Boundary terms in a cluster bound for the t–J model on a two-dimensional net with triangles, 8-rings and four sites per cell at n = 1/2

Spin-½ electrons move on an infinite two-dimensional lattice with sites A, B, C and D in each cell, and the operators c are projected so that no site is doubly occupied. Each cell's bonds, with the far end's cell offset in brackets, are of five types:
  α: A–B, B–D
  β: A–C, C–D
  γ: A–D
  δ: B–C(0,1)
  ζ: B–B(1,1)
Coordination numbers are 3 for A, C and D, and 5 for B.

  H = Σ_bonds [−t T_ij + J(S_i·S_j − (1/4) n_i n_j)],

with T_ij = Σ_σ (c†_iσ c_jσ + h.c.), n_i = n_i↑ + n_i↓ and S_i the spin at i. Here t = 1 and J = 0.4. There are n = 1/2 electrons per site, or 2 per cell, and e is the ground-state energy per site.

Take the cluster B00 A11 B11 C11 D11 A12 C12 B22, with sites numbered 1 to 8 in that order. Sites are named by position, so B10 is site B of cell (1,0). Which equalities between the means of equivalent operators raise its lower bound on e most, starting from equal weights?

Bounds are rounded outwards (lower ones down, upper ones up). Gaps and percentages come from the printed numbers.

Averaging a ground state over the lattice's symmetries keeps its energy and gives equivalent terms equal means. The equivalent sites are A ~ D. So if a cluster operator h has the same total coefficient, for each type of term, as one cell of H − μ Σ n_i, then 4e − 2μ = ⟨h⟩, which is at least the lowest level λ of h over all sectors of particle number and Sᶻ. Each bound has its own best μ, and a cluster's means refer to a mixture of the lowest states of h with the right density. The cluster has the bonds α 23 35, β 24 45 67, γ 25, δ 37, ζ 13 38. Equal weights give
  h = −(T_23 + T_25 + T_35 + T_37) − (2/3)(T_24 + T_45 + T_67) − 0.5(T_13 + T_38) + 0.4(S_2·S_3 + S_2·S_5 + S_3·S_5 + S_3·S_7) − 0.1(n_2 n_3 + n_2 n_5 + n_3 n_5 + n_3 n_7) + (4/15)(S_2·S_4 + S_4·S_5 + S_6·S_7) − (1/15)(n_2 n_4 + n_4 n_5 + n_6 n_7) + 0.2(S_1·S_3 + S_3·S_8) − 0.05(n_1 n_3 + n_3 n_8) − μ[(2/3)(n_2 + n_5 + n_6) + (1/3)(n_1 + n_3 + n_8) + 0.5(n_4 + n_7)],
and e ≥ −1.1101 at μ ≈ −0.28. The largest sector has 560 states. Some of the means that should agree are (uncertified)
  T_24 0.647, T_45 0.647, T_67 0.854;
  S_2·S_4 −0.138, S_4·S_5 −0.138, S_6·S_7 −0.017;
  n_2 n_4 0.208, n_4 n_5 0.208, n_6 n_7 0.067;
  n_2 0.545, n_5 0.545, n_6 0.464;
  n_1 0.381, n_3 0.536.

Upper bounds come from trial states. Uncorrelated sites, filled at random, have energy −0.04375. A Fermi sea with one fixed spin direction on each site (a net spin of 0.25 per site) gives e ≤ −0.7532. Separate strips holding 20/21 of the bonds, in matrix-product states of bond dimension 120, give e ≤ −1.0078. A gap is the distance from a lower bound to −1.0078, relative to the energy −0.04375 + 1.0078 ≈ 0.9641 gained over the uncorrelated sites.

If operators F and G are equivalent in the lattice, a multiple of F − G may be added to h, and the best one forces ⟨F⟩ = ⟨G⟩. Below, operators are averaged over the permutations generated by (1 8). For the five types of operator whose means disagree most, among simple ones on up to three orbitals, imposing just the most violated relation gives
  T_67 − T_45, with mean 0.207: e ≥ −1.0992;
  n_3 − n_1, with mean 0.155: e ≥ −1.1027;
  n_2 n_4 − n_6 n_7, with mean 0.141: e ≥ −1.1035;
  S_6·S_7 − S_4·S_5, with mean 0.121: e ≥ −1.1003;
  n_2 − n_6, with mean 0.081: e ≥ −1.1090.
Each step below makes such trials and keeps the best, reoptimizing all coefficients. An arrow is a translation, and ~ another symmetry.
step | F | G | their sites | ⟨F⟩, ⟨G⟩ before | both after | lower bound | its rise as a share of the starting gap
1 | T_67 | T_45 | A12 C12 ~ C11 D11 | 0.854, 0.647 | 0.700 | −1.0992 | 11%
2 | n_3 | n_1 | B11 → B00 | 0.536, 0.374 | 0.487 | −1.0933 | 5.8%
3 | S_6·S_7 | S_2·S_4 | A12 C12 → A11 C11 | −0.006, −0.174 | −0.098 | −1.0770 | 16%
4 | n_7 | n_4 | C12 → C11 | 0.567, 0.461 | 0.497 | −1.0749 | 2.1%
5 | n_5 T_23 | n_2 T_35 | D11 A11 B11 ~ A11 B11 D11 | 0.268, 0.238 | 0.253 | −1.0744 | 0.5%
6 | n_6 n_7 | n_2 n_4 | A12 C12 → A11 C11 | 0.173, 0.159 | 0.167 | −1.0742 | 0.2%
7 | T_12 | T_15 | B00 A11 ~ B00 D11 | 0.127, 0.100 | 0.112 | −1.0740 | 0.2%
8 | n_5 | n_2 | D11 ~ A11 | 0.516, 0.498 | 0.504 | −1.0738 | 0.2%
9 | T_27 | T_57 | A11 C12 ~ D11 C12 | 0.153, 0.134 | 0.141 | −1.0737 | 0.1%
10 | n_6 | n_2 | A12 → A11 | 0.513, 0.504 | 0.506 | −1.0737 | 0%
11 | S_6·S_7 | S_4·S_5 | A12 C12 ~ C11 D11 | −0.104, −0.109 | −0.105 | −1.0735 | 0.2%

At step 3 the largest mismatch, 0.257 between n_2 and n_6, would have gained 0.0077, against 0.0163 for the one kept. Steps 5, 7 and 9 bring in operators that h did not contain. Rounded to three decimals, the final certificate, at μ = −0.433, adds to h
  0.137(T_67 − T_45) + 0.385(n_3 − n_1) + 0.52(S_6·S_7 − S_2·S_4) + 0.294(n_7 − n_4) + 0.018(n_5 T_23 − n_2 T_35) − 0.129(n_6 n_7 − n_2 n_4) + 0.015(T_12 − T_15) − 0.012(n_5 − n_2) + 0.01(T_27 − T_57) + 0.143(n_6 − n_2) + 0.317(S_6·S_7 − S_4·S_5).
With 0, 1, 2, … electrons the lowest levels are about 0.00, −2.22, −3.29, −3.428, −3.428, −3.428, −3.423, −2.48, −0.34. The proved minimum gives e ≥ [−3.4282 − 0.433 × 2]/4 ≥ −1.0736. A separate certificate, not shown, has less rounded coefficients, and its own minimum over all particle numbers gives −1.0735.

Optimizing the weights of H's terms imposes 13 relations and gives −1.0735. Whole families, with S_ij = ½ c†_i σ c_j + h.c. (σ being the Pauli matrices), add next to nothing to that. The trials were of T_ij, n_i n_j, S_i·S_j, n_k T_ij, S_k·S_ij, n_k n_i n_j and n_k S_i·S_j, alone and in combination.

The gap 0.0657 of the best bound splits among the terms of H by the difference of their uncertified means:
term | coefficient per site | mean in the bound | in the best trial state | part of the gap
T_ij on α bonds | −0.5 | 0.54606 | 0.61249 | −0.0332
S_i·S_j on α bonds | 0.2 | −0.07762 | −0.10465 | −0.0054
T_ij on β bonds | −0.5 | 0.64672 | 0.65820 | −0.0057
T_ij on δ bonds | −0.25 | 0.51107 | 0.23063 | 0.0701
S_i·S_j on δ bonds | 0.1 | −0.03616 | −0.01036 | 0.0026
T_ij on ζ bonds | −0.25 | 0.41115 | 0.27514 | 0.0340
S_i·S_j on ζ bonds | 0.1 | −0.04959 | −0.00349 | 0.0046
Eight smaller terms, not listed, make up −0.0013.

Result: −1.0735 ≤ e ≤ −1.0078, a gap of 6.8%. The lower bound comes from the separate certificate for step 11. The best mean-field energy found, −0.7532, is too high by 0.2546 to 0.3203.